Size consistency of a 2-RDM bound: the out-of-plane π electrons of the cyanomethyl radical with its C1–C2–N angle at 120°, far from a copy

A. The cyanomethyl radical (C₂H₂N, SMILES [CH2]C#N, with its heavy atoms numbered from the left), with its C1–C2–N angle set to 120°. Bond lengths in Å: C2–N 1.16. We keep 3 electrons in 3 localized ROHF/6-31G orbitals of the doublet, and freeze the other 18. Filled in the mean field: 1 = π(C2–N). Half filled: 2 = p(C1) − p(N). Empty: 3 = π*(C2–N).

B is a copy of A, with orbitals 4, 5 and 6.

H = Σ h_pq E_pq + ½ Σ (pq|rs)(E_pq E_rs − δ_qr E_ps), where E_pq = a_p†a_q + b_p†b_q, and a and b annihilate up and down electrons. Our bounds are for this finite model, defined by these rounded integrals, with h_pq = h_qp, (pq|rs) = (qp|rs) = (rs|pq) and all others zero. All energies are in millihartree.
h11 = −1318, h22 = −986, h33 = −843, h44 = −1318, h55 = −986, h66 = −843, h12 = 3, h13 = −11, h23 = −84, h45 = 3, h46 = −11, h56 = −84
(11|11) = 497, (11|22) = 320, (11|33) = 490, (22|22) = 489, (22|33) = 347, (33|33) = 522, (44|44) = 497, (44|55) = 320, (44|66) = 490, (55|55) = 489, (55|66) = 347, (66|66) = 522
(12|12) = 57, (13|13) = 130, (23|23) = 62, (45|45) = 57, (46|46) = 130, (56|56) = 62
(11|12) = −60, (11|13) = −13, (11|23) = 67, (22|12) = 57, (22|13) = −2, (22|23) = −68, (33|12) = −34, (33|13) = 30, (33|23) = 49, (44|45) = −60, (44|46) = −13, (44|56) = 67, (55|45) = 57, (55|46) = −2, (55|56) = −68, (66|45) = −34, (66|46) = 30, (66|56) = 49
(12|13) = 50, (12|23) = −53, (13|23) = −29, (45|46) = 50, (45|56) = −53, (46|56) = −29

A and B are so far apart that they don't interact, but we treat them as one system, so N = 6. Does the error of a lower bound add over the two, and how cheaply can we bound the energy E of the lowest singlet to within 0.3, using no density matrix that covers a whole molecule? The variational 2-RDM (two-electron reduced density matrix) lower bound, or bootstrap, is a semidefinite program. Its unknowns are the one- and two-body moments (expectation values), and it minimizes ⟨H⟩ under conditions that the true state meets. The moments that it finds, the minimizer, need not be those of any state. They can be taken real, and averaged over spin rotations, the changes of orbitals' signs that leave H unchanged and a common phase of A's orbitals. We start with the sum rules ⟨N⟩ = 6, ⟨E_pq N⟩ = 6⟨E_pq⟩ and ⟨S²⟩ = 0, and with ⟨O†O⟩ ≥ 0 for every O that removes two electrons (the P condition), adds two (Q) or moves one (G). At each step we try further conditions, going on to larger ones, up to a limit, if none gains much. We shortlist them by their results, and from that list keep the cheapest that meets the target, or else the cheapest that gains at least two thirds as much as the best.

For orbital 1, say, α1 = a1†a1, β1 = b1†b1, α1′ = 1 − α1, n1 = E11, m1 = 2 − n1, S1 is its spin, and z1, s1 and d1 project on zero, single and double occupation. A configuration lists the number of electrons in each orbital. The upper bound comes from a trial state, here the lowest singlet eigenvector, at −5148.758. Its main configurations, with their weights rounded down, are 210210 89.7%, 111210 2.3%, 210111 2.3%, 012210 1.7%, 210012 1.7%, 120210 0.43%. Numbers are computed in floating point unless they are called proved. Proved bounds are rounded outwards. Unproved energies and gains can be off by 1 in their last digit, as we round them so that they add up. Working uses the printed numbers, an expectation value given without working uses the unrounded moments, and a 0 may be a small number rounded.

The best way to share the electrons is A with 3 electrons and spin ½, at −2574.379, and B with 3 electrons and spin ½, at −2574.379. On each alone, P, Q and G leave gaps of 1.211 and 1.211, which add up to 2.422. H has no terms that link A and B, so equally good minimizers can differ in the moments that do, and a difference or violation there may cost no energy.

Step 1. P, Q and G give −5153.576, which leaves a gap of 4.818. We show a few of the moments, rounded, in units of 10⁻⁴. We mostly pick ones that differ a lot from the trial state's, or that a test below depends on.
moment | meaning | trial state | minimizer
d3 | π*(C2–N) of A doubly occupied | 188 | 269
d6 | π*(C2–N) of B doubly occupied | 188 | 269
m4n6 | holes in π(C2–N) of B times electrons in π*(C2–N) of B | 1061 | 1230
S1·S6 | spin correlation of π(C2–N) of A and π*(C2–N) of B | −3 | 70
S3·S4 | spin correlation of π*(C2–N) of A and π(C2–N) of B | −3 | 70
S5·S6 | spin correlation of orbital 5 and π*(C2–N) of B | −141 | −229
E32 | an electron from orbital 2 to π*(C2–N) of A | 503 | 621
Against the trial state, the minimizer changes the terms of H that move no electrons by +15.61. Among the others, it saves most on moving an electron from orbital 2 to π*(C2–N) of A (−2.76), then an electron from orbital 5 to π*(C2–N) of B (−2.76), then a pair from π(C2–N) of A to π*(C2–N) of A (−2.58).

From the trial state to the minimizer, A's mean number of electrons goes 3.0000 → 3.0000, its variance 0.0000 → 0.0006 and its squared spin 0.7500 → 0.6888. A's energy changes by −2.409, and B's by −2.409.

To find the numbered tests, we scan thousands of simple inequalities at the minimizer, and pick a few that it breaks, favouring short ones with a large estimated gain.

(1) W = 2 S5·S6 + S2·S6 vanishes unless π*(C2–N) of B has an unpaired electron. If only orbital 5 has one too, W ≥ −3/2, and if only 2 has, W ≥ −¾. If both have, W is ¾ in the quartet and −¾ ± ½√3 in the doublets. So, rounding down, W ≥ −(13/8) s6.
⟨(13/8) s6 + 2 S5·S6 + S2·S6⟩ = (13/8)(185) + 2(−229) + (−82) ≈ −239, which is impossible. The trial state gives 59. Mixing in 239/298 ≈ 80% of the trial state would repair it, so alone it can close at most that much of the gap.

(2) The spin of π*(C2–N) of A can't pair fully with orbitals 2 and 5 at once. They have spin j ≤ 1, and its product with a spin ½ is at least −(j + 1)/2. So S3·(S2 + S5) ≥ −s3.
⟨s3 + S2·S3 + S3·S5⟩ = 185 + (−229) + (−82) = −126, which is impossible. The trial state gives 18.8.

(3) X = α5 + α6 − α4′ takes integer values, so X(X − 1) ≥ 0.
⟨½X(X − 1)⟩ = ⟨α4′ − α4′α5 − α4′α6 + α5α6⟩ = 399 − 293 − 295 + 87 = −102, which is impossible. The trial state gives 0.

Erdahl's T1 condition is ⟨O†O + OO†⟩ ≥ 0 for any sum O of products of three annihilators. The three-body terms cancel. T2 is like T1, but for products of a creator followed by two annihilators. Braces limit O to some orbitals. Doublet or quartet limits O to that spin. We can ask that a few orbitals have a positive reduced density matrix, with only the electron numbers and spins that the other orbitals can complete. Its higher moments are new unknowns, shared with any other condition on those orbitals.
A condition's cost is its number of Lagrange multipliers: one for an equation or inequality, and r(r + 1)/2 for each spin block with r rows, which makes 2034 for P, Q and G. Its least eigenvalue is that of its matrix at the current minimizer, in the moments' units, with a row for each distinct product of operators. Its gain is the rise in the bound when we add it and solve again. A density matrix has a row for each allowed state. Higher moments are chosen to make the least eigenvalue as large as possible, even where kept conditions share them.
We usually include T1 or T2 on one whole molecule, drawn at random. To search for good orbitals for another condition, we estimate the gains of many choices, solve with up to three of the most promising, and list the best. Other candidates may just take the orbitals of a numbered test. In all we solve with 20 conditions, and list 11.
condition | cost | least eigenvalue | gain
(2) alone | 1 | – | 0.620
(1) alone | 1 | – | 0.698
(3) alone | 1 | – | 2.250
doublet T1 on {1,2,3} | 36 | −63 | 2.777
T1 on {1,2,3} | 37 | −101 | 3.536
quartet T2 on {1,2,3} | 45 | −129 | 2.749
quartet T1 on {1,2,3,4,5} | 55 | −101 | 2.251
(2) for every choice of orbitals | 60 | – | 1.306
density matrix of {2,5,6} | 105 | −4.8 | 0.891
(1) for every choice of orbitals | 120 | – | 1.280
T2 on {1,2,3} | 423 | −129 | 3.562
We keep doublet T1 on {1,2,3}, and the gap falls to 2.041.

Step 2.
moment | meaning | trial state | minimizer
d6 | π*(C2–N) of B doubly occupied | 188 | 268
z4 | π(C2–N) of B empty | 219 | 292
n3m4 | electrons in π*(C2–N) of A times holes in π(C2–N) of B | 49 | 381
S2·S3 | spin correlation of orbital 2 and π*(C2–N) of A | −141 | −215
E64² | a pair from π(C2–N) of B to π*(C2–N) of B | −2614 | −2843

A's mean number of electrons goes 3.0000 → 2.9996, its variance 0.0000 → 0.0003 and its squared spin 0.7500 → 0.7058. A's energy changes by +0.363, and B's by −2.404.

(4) The spin of orbital 5 can couple to π*(C2–N) of B only while that holds one electron, and S5·S6 is −¾ in a singlet and ¼ in a triplet. So S5·S6 ≥ −¾ s6.
⟨¾ s6 + S5·S6⟩ = ¾(155) + (−165) ≈ −49, which is impossible. The trial state gives 76. So alone it can close at most 49/125 ≈ 39% of the gap.

(5) W = 2 S2·S3 + S3·S5 vanishes unless π*(C2–N) of A has an unpaired electron. If only orbital 2 has one too, W ≥ −3/2, and if only 5 has, W ≥ −¾. If both have, W is ¾ in the quartet and −¾ ± ½√3 in the doublets. So, rounding down, W ≥ −(13/8) s3.
⟨(13/8) s3 + 2 S2·S3 + S3·S5⟩ = (13/8)(239) + 2(−215) + (−112) ≈ −154, which is impossible. The trial state gives 59. So alone it can close at most 154/213 ≈ 72% of the gap.

(6) The spin of π(C2–N) of B can't pair fully with orbitals 2 and 5 at once. They have spin j ≤ 1. So S4·(S2 + S5) ≥ −s4.
⟨s4 + S2·S4 + S4·S5⟩ = 175 + (−124) + (−153) = −102, which is impossible. The trial state gives 23.2.

We solve with 19 conditions, and list 12. From a long list like this one we also drop some at random, but never the best of all.
condition | cost | least eigenvalue | gain
(4) alone | 1 | – | 0.032
(5) alone | 1 | – | 0.043
density matrix of {5,6} | 15 | −11 | 0.082
(4) for every choice of orbitals | 30 | – | 0.032
doublet T1 on {4,5,6} | 36 | −70 | 1.131
T1 on {1,2,3} | 37 | −73 | 0.759
quartet T2 on {4,5,6} | 45 | −120 | 1.285
(6) for every choice of orbitals | 60 | – | 0.078
density matrix of {2,3,5} | 105 | −3.3 | 0.081
density matrix of {2,4,5} | 105 | −4.3 | 0.098
T1 on {3,4,5,6} | 220 | −73 | 2.041
T2 on {1,2,3} | 423 | −87 | 0.786
We keep T1 on {3,4,5,6}, and the gap falls to 0.000.

In place of our additions, the density matrices of {1,2,3} and {4,5,6} would treat each molecule exactly, cost 210 and leave 0.000. Since H conserves A's number of electrons, we could also fix it with further sum rules, and take the least of the bounds for all possible numbers. For those nearest the trial state's, P, Q and G alone then give −4692.702 for 2, −5153.323 for 3 and −4692.702 for 4.

T2′ extends T2 by letting each of its two squares add its own single annihilators, on any of the same orbitals, to O.
Our two additions cost 256, and meet the target. Leaving out each addition in turn would lose 1.282 and 2.041. For comparison, P, Q and G would leave 0.000 with all of T1 at a cost of 2695, or 0.000 with all of T2′ at a cost of 30201.

For the conditions that we kept, the Lagrange multipliers write H as a constant plus terms with nonnegative expectation values (a sum-of-squares certificate, too long to print). Rounding them and the trial state, checking in exact arithmetic and rounding the result outwards proves −5148.758 ≤ E ≤ −5148.757.